10 repelling beads joined by 12 springs

Classical beads a to j move in three dimensions. Each of the springs ab, bc, bg, bj, cd, de, dj, ef, eh, ei, fg, gh has the energy r²/2, and each of the 45 pairs of beads adds 1/r, r being their distance. Springs can cross. Enclose the lowest energy E₀.

Bounds are rounded outwards (lower ones down, upper ones up), the best c down, and energies in other dimensions up. Unless stated otherwise, gaps come from the printed bounds.

For any w > 0, 1/r ≥ m(w) − wr²/2 with m = (3/2)w^(1/3), and equality at w = 1/r³. Giving each pair a weight w leaves Σ m(w) plus a quadratic form in the positions, with the matrix Ω = L − L(w), where L is the springs' graph Laplacian and L(w) that of the weights. So Ω ⪰ 0 proves E₀ ≥ Σ m(w).

Equal weights. The degrees are 1, 4, 2, 3, 4, 2, 3, 2, 1, 2, and det(λ − L) = λ(λ − 1)²(λ − 2)²(λ − 4)(λ − 5)(λ³ − 9λ² + 20λ − 8). Its lowest nonzero root, 0.5107, must cover the eigenvalue 10w of L(w), so w = 0.05107 and E₀ ≥ 25.04.

Paths. There are 12, 18, 12, 2, 1 pairs at graph distances D = 1, 2, 3, 4, 5. Try w = c/D³. By Cauchy–Schwarz a pair's r² is at most D times the sum of r² along a shortest path, so it loads each spring there by c/D², shared equally among such paths. The loads, divided by c, are
bg de: 1 + 5/4 + 5/9 + 1/16 + (1/2)/25 = 2.8881
ab ei: 1 + 3/4 + 3/9 + 1/16 + 1/25 = 2.1858
bc bj ef eh: 1 + 3/4 + 2/9 + (1/2)/16 + (1/4)/25 = 2.0135
cd dj fg gh: 1 + 2/4 + 3/9 + (1/2)/16 + (1/4)/25 = 1.8746
Loads up to 1 keep Ω ⪰ 0, so c ≈ 0.346. The unrounded c gives m ≈ 1.0533, 0.5267, 0.3511, 0.2633, 0.2107 and E₀ ≥ 27.07. Testing Ω directly allows c = 0.4814, for 30.21.

Free weights. E is convex in the Gram matrix of the beads, so its minimum in 9 dimensions is easy to find, and its unrounded distances give the best w, here rounded down.
pairs | D | r | w | m | r in 3D
ab ei | 1 | 1.337 | 0.418 | 1.12154 | 1.34
bc bj ef eh | 1 | 1.295 | 0.46 | 1.15792 | 1.29
bg de | 1 | 1.622 | 0.234 | 0.92434 | 1.62
cd dj fg gh | 1 | 1.263 | 0.496 | 1.18737 | 1.26
ac aj fi hi | 2 | 2.315 | 0.0806 | 0.64794 | 2.31
ag di | 2 | 2.626 | 0.0552 | 0.57113 | 2.63
bd eg | 2 | 1.819 | 0.166 | 0.82438 | 1.82
bf bh ce ej | 2 | 2.603 | 0.0566 | 0.57592 | 2.61
cg df dh gj | 2 | 2.279 | 0.0844 | 0.65797 | 2.28
cj fh | 2 | 1.407 | 0.358 | 1.06509 | 1.40
ad gi | 3 | 3.117 | 0.033 | 0.48113 | 3.12
af ah ci ij | 3 | 3.710 | 0.0195 | 0.40374 | 3.71
be | 3 | 2.758 | 0.0476 | 0.54362 | 2.76
cf ch fj hj | 3 | 2.883 | 0.0417 | 0.52016 | 2.72–3.06
dg | 3 | 2.068 | 0.113 | 0.72519 | 2.07
ae bi | 4 | 4.060 | 0.0149 | 0.36911 | 4.06
ai | 5 | 5.380 | 0.00642 | 0.27879 | 5.38
Ω has the diagonal 0.272, 2.086, 0.362, 1.238, 2.086, 0.362, 1.238, 0.362, 0.272, 0.362, and exact elimination finds only the positive pivots 0.272, 0.842, 0.177, 0.216, 0.431, 0.05, 0.007, 0.002, 0.001. So E₀ ≥ 32.865. Weights of 14 digits (<0.01 s) give 32.8807, and with the best of 150 descents in 3D,
32.8807 ≤ E₀ ≤ 32.8881.

Relative to the upper bound, the gap is 24% with equal weights, 18% with paths, 8.1% with the best c and 0.023% with free weights. The relaxed optimum spans 4 dimensions (numerically), with Σx² = 21.6, 6.14, 0.990, 0.990 along its principal axes. The trial has Σx² = 21.6, 6.18, 1.96. Of the gap, from unrounded values, 0.3% is the quadratic form Ω, and the tangents lose 99.7%, led by the rows of cf (98.3%) and cj (1.1%). The best energies found in 1D (41.1733) and in 2D (33.7983) obey the same bound.